Saturation field of competing exchange on the square lattice with third-neighbour bonds, J = (−1, 1)

Spins 1/2 sit on the infinite square lattice with third-neighbour bonds. Its 2D cell has one site (A), and A(1,0) is A shifted by (1,0) cells. Each cell's four bonds form two symmetry classes:
class 1, J₁ = −1: A–A(1,0), A–A(0,1) (first neighbours, making a connected net)
class 2, J₂ = 1: A–A(2,0), A–A(0,2) (third neighbours, making separate nets)
H = Σ J Sᵢ·Sⱼ − h Σ Sᶻᵢ counts each bond once, with ħ = 1. Bound h*, the least h at which the fully polarized state is a ground state.

Bounds are rounded outwards (lower ones down, upper ones up), and a tiny safety margin can shift even round values. Gaps and percentages come from the printed bounds.

Let p₁, p₂ average the singlet projector Π = 1/4 − S·S by class, and n average ν = 1/2 − Sᶻ. A cell's energy exceeds the polarized state's by 2p₁ − 2p₂ + hn. Since 0 ≤ Πᵢⱼ ≤ νᵢ + νⱼ, and the antiferromagnetic couplings sum to 4 at A, h* ≤ 4.

A magnon is one flipped spin in a Bloch wave.

Each of these optimized states lies below the polarized one for h under its entry, by interval arithmetic.
state | h* ≥
one magnon, with Bloch phases (76°, 76°) per cell | 2.249
five unentangled spins, repeated by (2,−3) (1,1), with n = 0.06 | 2.095
one 15-site cluster, repeated by (3,3) (2,−3), with n = 0.10 | 2.102
one 15-site cluster joined by three 4-site and one 3-site gate, repeated by (3,3) (2,−3), with n = 0.12 | 2.108
A search for compact bound states of two, three or four magnons found none that beats one magnon.

Spread the coefficients of 2p₁ − 2p₂ + hn over a cluster to make an operator W, perhaps with added terms whose weights cancel over equivalent places. If W ≥ 0, then summing its symmetry copies shows that no state lies below the polarized one, so h* ≤ h. Here are six of 50 clusters tried with tuned weights, each the best trade-off of bound and simplicity in its size range, except V, picked as a weaker contrast:
I, a triangle with two of its 16 neighbours: A, A(1,0), A(−1,0), A(2,0), A(−2,0)
II, a triangle with four of its 16 neighbours: A, A(1,0), A(−1,0), A(2,0), A(−2,0), A(0,2), A(0,−2)
III, A with its eight neighbours: A, A(1,0), A(−1,0), A(0,1), A(0,−1), A(2,0), A(−2,0), A(0,2), A(0,−2)
IV, a class-2 bond with eight of its 13 neighbours and two further sites: A, A(2,0), A(0,1), A(0,−1), A(2,1), A(2,−1), A(1,1), A(1,−1), A(0,2), A(0,−2), A(2,2), A(2,−2)
V, a class-2 square with four of its 20 neighbours and four further sites: A, A(2,0), A(2,2), A(0,2), A(1,0), A(0,1), A(2,1), A(1,2), A(1,−1), A(−1,1), A(3,1), A(1,3)
VI, a class-2 bond with ten of its 13 neighbours and two further sites: A, A(2,0), A(0,1), A(0,−1), A(2,1), A(2,−1), A(1,1), A(1,−1), A(−2,0), A(4,0), A(0,2), A(0,−2), A(2,2), A(2,−2)
The table has the best h at which a search by Newton's method certified each, to 0.001, with the number of free weights in brackets.
cluster | sites | equal weights | tuned weights | added pair terms | added three-site terms | gap relative to 2.249 | seconds
I | 5 | 3.038 | 2.739 (4) | 2.737 (8) | 2.733 (16) | 22% | 0.6
II | 7 | 4.560 | 2.613 (6) | 2.559 (14) | 2.545 (29) | 13% | 3
III | 9 | 4.174 | 2.552 (4) | 2.547 (8) | 2.522 (16) | 12% | 5
IV | 12 | 3.440 | 2.515 (10) | 2.483 (32) | not run | 10% | 9
V | 12 | 6.001 | 2.646 (4) | 2.611 (14) | not run | 16% | 15
VI | 14 | 4.060 | 2.503 (12) | 2.445 (46) | not run | 8.7% | 38

At h = 2.51, number the sites of VI from 1 to 14 and share out these weights evenly:
Π, class 1, total 2: 1.183 over 1–3, 1–4, 2–5, 2–6; 0.187 over 3–7, 4–8, 5–7, 6–8; 0.63 over 3–11, 4–12, 5–13, 6–14
Π, class 2, total −2: −0.189 over 1–2; −0.176 over 1–9, 2–10; −0.726 over 1–11, 1–12, 2–13, 2–14; −0.335 over 3–4, 5–6; −0.312 over 3–5, 4–6; −0.018 over 7–8; −0.244 over 11–13, 12–14
ν, total 2.51: 0.876 over 1, 2; 0.666 over 3, 4, 5, 6; −0.006 over 7, 8; 0.161 over 9, 10; 0.813 over 11, 12, 13, 14
With 1 to 6 flipped spins, W's lowest levels are 0.0011, 0.0010, 0.00082, 0.018, 0.057, 0.095, and no other sector of flipped spins goes below the least of them. Interval Cholesky factorization proves W ≥ 0.00082 outside the polarized state, where it vanishes, so h* ≤ 2.51. The table's 2.503 comes from a separate certificate at that h, with the weights tuned to seven decimals.

The best upper bound is the table's entry for VI with added pair terms, whose certificate isn't printed. So 2.249 ≤ h* ≤ 2.445. Cluster VI closes 89% of the distance from 4 to 2.249. No state tried beats the single magnon's 2.249, but the bounds leave room for one.